Magnetization curves of an Ising model on the honeycomb lattice, with J₁, J₂, J₃ and J₄

The infinite honeycomb lattice consists of the integer points (x, y) with x − y not divisible by 3, with metric R² = x² + xy + y². Each site has a spin σ = ±1, and H = Σ J σᵢσⱼ, counting each pair once, with couplings labelled by symmetry class.

class | R² | example | pairs per site
1 | 1 | (1,0) to (0,1) | 3/2
2 | 3 | (2,0) to (0,1) | 3
3 | 4 | (−1,0) to (1,0) | 3/2
4 | 7 | (−2,0) to (0,1) | 3

Bound the least energy per site E₀ at each magnetization M from 0 to 1, for (J₁, J₂, J₃, J₄) = (6, 3, 1, −1) and (3, 3, 2, 1).

With spatial averages M = ⟨σ⟩ and C = ⟨σᵢσⱼ⟩, the energy per site is E = (3/2)J₁C₁ + 3J₂C₂ + (3/2)J₃C₃ + 3J₄C₄. An inequality that holds in every state of a small cluster can be averaged over all the cluster's symmetry images. That makes it a linear constraint on these moments in any configuration, periodic or not. Below, a, b, c, … are the values on a cluster's sites, in order, and brackets give the classes of their pairs. Coexisting domains of two structures attain the chord between their points (M, E). Kanamori's method proves a chord to be E₀ by writing E minus the chord as a sum of nonnegative terms.

For (6, 3, 1, −1), E = 9C₁ + 9C₂ + (3/2)C₃ − 3C₄. A search of periodic cells suggests these structures, with moments (M, C₁, C₂, C₃, C₄):
I: σ = −1 only where 4x − y ≡ 1, 2, 4, 11 mod 12 (8-site cell); (0, −1/3, −1/3, 1/3, 1/3); E = −13/2
II: σ = −1 only where x − y ≡ 1, 5 mod 9 (6-site cell); (1/3, −1/3, 1/9, 1/9, 5/9); E = −7/2
III: σ = −1 only where 4x − y ≡ 1, 11 mod 12 (8-site cell); (1/2, 0, 0, 2/3, 1/3); E = 0
IV: σ = −1 only where 4x − y ≡ 1, 8 mod 18 (12-site cell); (2/3, 1/3, 1/3, 1/3, 2/3); E = 9/2
V: σ = +1 everywhere; (1, 1, 1, 1, 1); E = 33/2

On the triangle a (1,0), b (3,1), c (0,2) [ac in class 2; ab, bc in 4], ⟨(a−b+c)²⟩ = 3 + 2C₂ − 4C₄ ≥ 1, as the sum is odd, so L₁ = 1 + C₂ − 2C₄ ≥ 0.
On the centred triangle a (1,−1), b (1,0), c (2,0), d (0,1) [ab, bc, bd in 1; ac, ad, cd in 2], ⟨(a+b+c+d−1)²⟩ = 5 − 8M + 6C₁ + 6C₂ ≥ 1, so L₂ = 2 − 4M + 3C₁ + 3C₂ ≥ 0.
On a (1,−1), b (1,0), c (2,0), d (−1,1), e (0,2) [ab, bc in 1; ac, bd, be, de in 2; ad, ce in 3; ae, cd in 4], ⟨(a+b+c−d−e)²⟩ = 5 + 4C₁ − 4C₃ − 4C₄ ≥ 1, so L₃ = 1 + C₁ − C₃ − C₄ ≥ 0.
On the regular hexagon a (1,0), b (2,0), c (0,1), d (2,1), e (0,2), f (1,2) [ab, ac, bd, ce, df, ef in 1; ad, ae, bc, bf, cf, de in 2; af, be, cd in 3], ⟨(a+b+c+d+e+f−1)²⟩ = 7 − 12M + 12C₁ + 12C₂ + 6C₃ ≥ 1, so L₄ = 1 − 2M + 2C₁ + 2C₂ + C₃ ≥ 0.
Chord I–II is exact, as E − (9M − 13/2) = L₁ + L₂ + L₃ + (5/2)L₄ ≥ 0.
On the sites of L₄, ⟨(a+b+c+d+e+f−3)²⟩ = 15 − 36M + 12C₁ + 12C₂ + 6C₃ ≥ 1, so L₅ = 7 − 18M + 6C₁ + 6C₂ + 3C₃ ≥ 0.
On a (1,0), b (0,1), c (3,1), d (0,2) [ab, bd in 1; ad in 2; ac, cd in 4; bc in a further class 5, with R² = 9], ⟨(a+b−c+d−1)²⟩ = 5 − 4M + 4C₁ + 2C₂ − 4C₄ − 2C₅ ≥ 1, so 2 − 2M + 2C₁ + C₂ − 2C₄ − C₅ ≥ 0. On a (1,−1), b (−1,0), c (2,0), d (0,2) [ab, ac in 2; cd in 3; ad, bd in 4; bc in 5], ⟨(a+b+c−d−1)²⟩ = 5 − 4M + 4C₂ − 2C₃ − 4C₄ + 2C₅ ≥ 1, so 2 − 2M + 2C₂ − C₃ − 2C₄ + C₅ ≥ 0. Adding these two cancels C₅ and leaves L₆ = 4 − 4M + 2C₁ + 3C₂ − C₃ − 4C₄ ≥ 0.
Chord II–III is exact, as E − (21M − 21/2) = (3/5)L₂ + (3/5)L₃ + (9/10)L₅ + (3/5)L₆ ≥ 0.
On (2,0), (0,1) [in class 2], L₇ = ⟨(1−a)(1−b)⟩ = 1 − 2M + C₂ ≥ 0.
On (1,0), (0,1) [in class 1], L₈ = ⟨(1−a)(1−b)⟩ = 1 − 2M + C₁ ≥ 0.
Chord III–IV is exact, as E − (27M − 27/2) = (3/4)L₅ + (3/4)L₆ + (9/4)L₇ + 3L₈ ≥ 0.
On (−1,0), (1,0) [in class 3], L₉ = ⟨(1−a)(1−b)⟩ = 1 − 2M + C₃ ≥ 0.
Chord IV–V is exact, as E − (36M − 39/2) = (3/2)L₁ + (15/2)L₇ + 9L₈ + (3/2)L₉ ≥ 0.

So in a field, with energy E − hM, M = 0 for 0 < h < 9, M = 1/3 for 9 < h < 21, M = 1/2 for 21 < h < 27, M = 2/3 for 27 < h < 36 and M = 1 for h > 36. A linear program at fixed M also bounds E₀, starting from the range that the one-site moment leaves each term alone (Fréchet's inequalities). The table gives its bound at the M of I, II, III and IV as larger clusters are admitted, and the worst gap there, relative to the 13/2 by which I beats a random arrangement with the same M, which has E = 0.

M | 0 | 1/3 | 1/2 | 2/3 | gap
each term alone (Fréchet) | −45/2 | −19/2 | −3 | 7/2 | 246%
plus L on ≤ 3 sites | −39/2 | −15/2 | −3/2 | 9/2 | 200%
plus L on ≤ 4 sites | −19/2 | −25/6 | −3/2 | 9/2 | 46%
plus L on ≤ 5 sites | −19/2 | −25/6 | −3/2 | 9/2 | 46%
plus L on ≤ 6 sites | −13/2 | −7/2 | 0 | 9/2 | 0

For (3, 3, 2, 1), E = (9/2)C₁ + 9C₂ + 3C₃ + 3C₄. The candidates are:
VI: σ = −1 only at (1,0), (0,1), (1,2), with periods (3,0), (0,3) (6-site √3×√3 cell); (0, −1/9, −1/3, −1/9, −1/9); E = −25/6
VII: σ = −1 only where 7x − y ≡ 1, 2, 4, 5, 8, 22 mod 24 (16-site cell); (1/4, 1/6, −1/3, −1/6, 0); E = −11/4
VIII: σ = −1 only where x + y ≡ 0 mod 3 (6-site √3×√3 cell); (1/3, 1/9, −1/3, 1/9, 1/9); E = −11/6
IX: σ = −1 only where 7x − y ≡ 1, 2, 5, 22 mod 24 (16-site cell); (1/2, 1/3, 0, 0, 1/6); E = 2
X: σ = −1 only at (1,0), with periods (3,0), (0,3) (6-site √3×√3 cell); (2/3, 1/3, 1/3, 1/3, 1/3); E = 13/2
V: M = 1, E = 39/2

On (2,0), (0,1), (1,2) [all pairs in class 2], (a+b+c)² ≥ 1 gives L₁₀ = 1 + 3C₂ ≥ 0.
On a (1,−1), b (1,0), c (2,0), d (−1,1), e (0,1), f (0,2) [ab, bc, be, de, ef in 1; ac, ae, bd, bf, ce, df in 2; ad, cf in 3; af, cd in 4], ⟨(a+b+c+d+e+f−1)²⟩ = 7 − 12M + 10C₁ + 12C₂ + 4C₃ + 4C₄ ≥ 1, so L₁₁ = 3 − 6M + 5C₁ + 6C₂ + 2C₃ + 2C₄ ≥ 0.
On a (0,−2), b (2,−2), c (0,−1), d (1,−1), e (−2,0), f (−1,0), g (1,0), k (2,0), l (−1,1), m (0,1), o (−2,2), p (0,2), add these lines, whose means follow the arrows:
  −(a + b + c + d + e + f + g + k + l + m + o + p) → −12M
  ac + bd + cd + cf + dg + ef + fl + gk + gm + lm + lo + mp → 12C₁
  2(ad + af + bc + bg + ce + cg + cl + df + dk + dm + el + fm + fo + gl + gp + km + lp + mo) → 36C₂
  2(cm + dl + fg) + ab + ae + bk + eo + kp + op → 12C₃
  ag + al + bf + bm + ck + co + de + dp + em + fp + go + kl → 12C₄
Over 2¹² states the least sum is −16, so L₁₂ = 4 − 3M + 3C₁ + 9C₂ + 3C₃ + 3C₄ ≥ 0.
On a (2,−2), b (0,−1), c (1,−1), d (3,−1), e (−1,0), f (1,0), g (2,0), k (−1,1), l (0,1), m (2,1), o (−2,2), p (0,2), r (1,2), s (−1,3), add:
  −(a + b + c + d + e + g + k + m + o + p + r + s) − 2(f + l) → −16M
  2fl + cf + fg + kl + lp → 6C₁
  2(ab + dm + eo + rs) + af + bf + cg + cl + df + el + fk + fm + fp + gl + kp + lo + lr + ls → 22C₂
  ag + bl + cd + ck + ef + fr + gp + ks + lm + op → 10C₃
  al + bg + cm + cp + dl + ep + fo + fs + gk + kr → 10C₄
Over 2¹⁴ states the least sum is −12, so L₁₃ = 6 − 8M + 3C₁ + 11C₂ + 5C₃ + 5C₄ ≥ 0.
Chord VI–VII is not proved: E − ((17/3)M − 1307/306) = (8/51)L₁₀ + (59/102)L₁₁ + (64/153)L₁₂ + (2/17)L₁₃ ≥ 0 falls 16/153 short, at moments (8/51, 5/51, −1/3, −11/51, −1/17) for which no structure was found.
On a (1,0), b (2,0), c (−1,1), d (0,2) [ab in 1; ac, ad, cd in 2; bd in 3; bc in 4], ⟨(a+b+c+d−1)²⟩ = 5 − 8M + 2C₁ + 6C₂ + 2C₃ + 2C₄ ≥ 1, so L₁₄ = 2 − 4M + C₁ + 3C₂ + C₃ + C₄ ≥ 0.
Chord VII–VIII is exact, as E − (11M − 11/2) = (1/2)L₁₁ + 2L₁₄ ≥ 0.
On the sites of L₃, ⟨(a+b+c+d+e−2)²⟩ = 9 − 20M + 4C₁ + 8C₂ + 4C₃ + 4C₄ ≥ 1, so L₁₅ = 2 − 5M + C₁ + 2C₂ + C₃ + C₄ ≥ 0.
On the sites of L₁₁, ⟨(a+b+c+d+e+f−3)²⟩ = 15 − 36M + 10C₁ + 12C₂ + 4C₃ + 4C₄ ≥ 1, so L₁₆ = 7 − 18M + 5C₁ + 6C₂ + 2C₃ + 2C₄ ≥ 0.
Chord VIII–IX is exact, as E − (23M − 19/2) = 2L₇ + 2L₁₅ + (1/2)L₁₆ ≥ 0.
On a (0,−1), b (1,−1), c (−1,0), d (1,0), e (2,0), f (−1,1), g (0,1), k (0,2), add:
  −2(a + c) − 4(b + d + e + f + g + k) → −28M
  bd + de + dg + fg + gk − ac → 4C₁
  af + bc + be + bg + df + dk + eg + fk → 8C₂
  ag + bf + cd + ek → 4C₃
  ae + bk + ck + ef → 4C₄
Over 2⁸ states the least sum is −12, so L₁₇ = 3 − 7M + C₁ + 2C₂ + C₃ + C₄ ≥ 0.
Chord IX–X is exact, as E − (27M − 23/2) = 2L₇ + (1/2)L₁₆ + 2L₁₇ ≥ 0.
On (−2,0), (0,1) [in class 4], L₁₈ = ⟨(1−a)(1−b)⟩ = 1 − 2M + C₄ ≥ 0.
Chord X–V is exact, as E − (39M − 39/2) = 9L₇ + (9/2)L₈ + 3L₉ + 3L₁₈ ≥ 0.
So M = 1/3 for 11 < h < 23, M = 1/2 for 23 < h < 27, M = 2/3 for 27 < h < 39 and M = 1 for h > 39. This leaves out the structures next to an unproved chord. At M = 0 the linear program's bound, with Fréchet's inequalities always kept, drops from −25/6 to −5 without L₁₁ and −169/38 without L₁₂. No other single L matters there.

The searches whose results were kept took 1 s.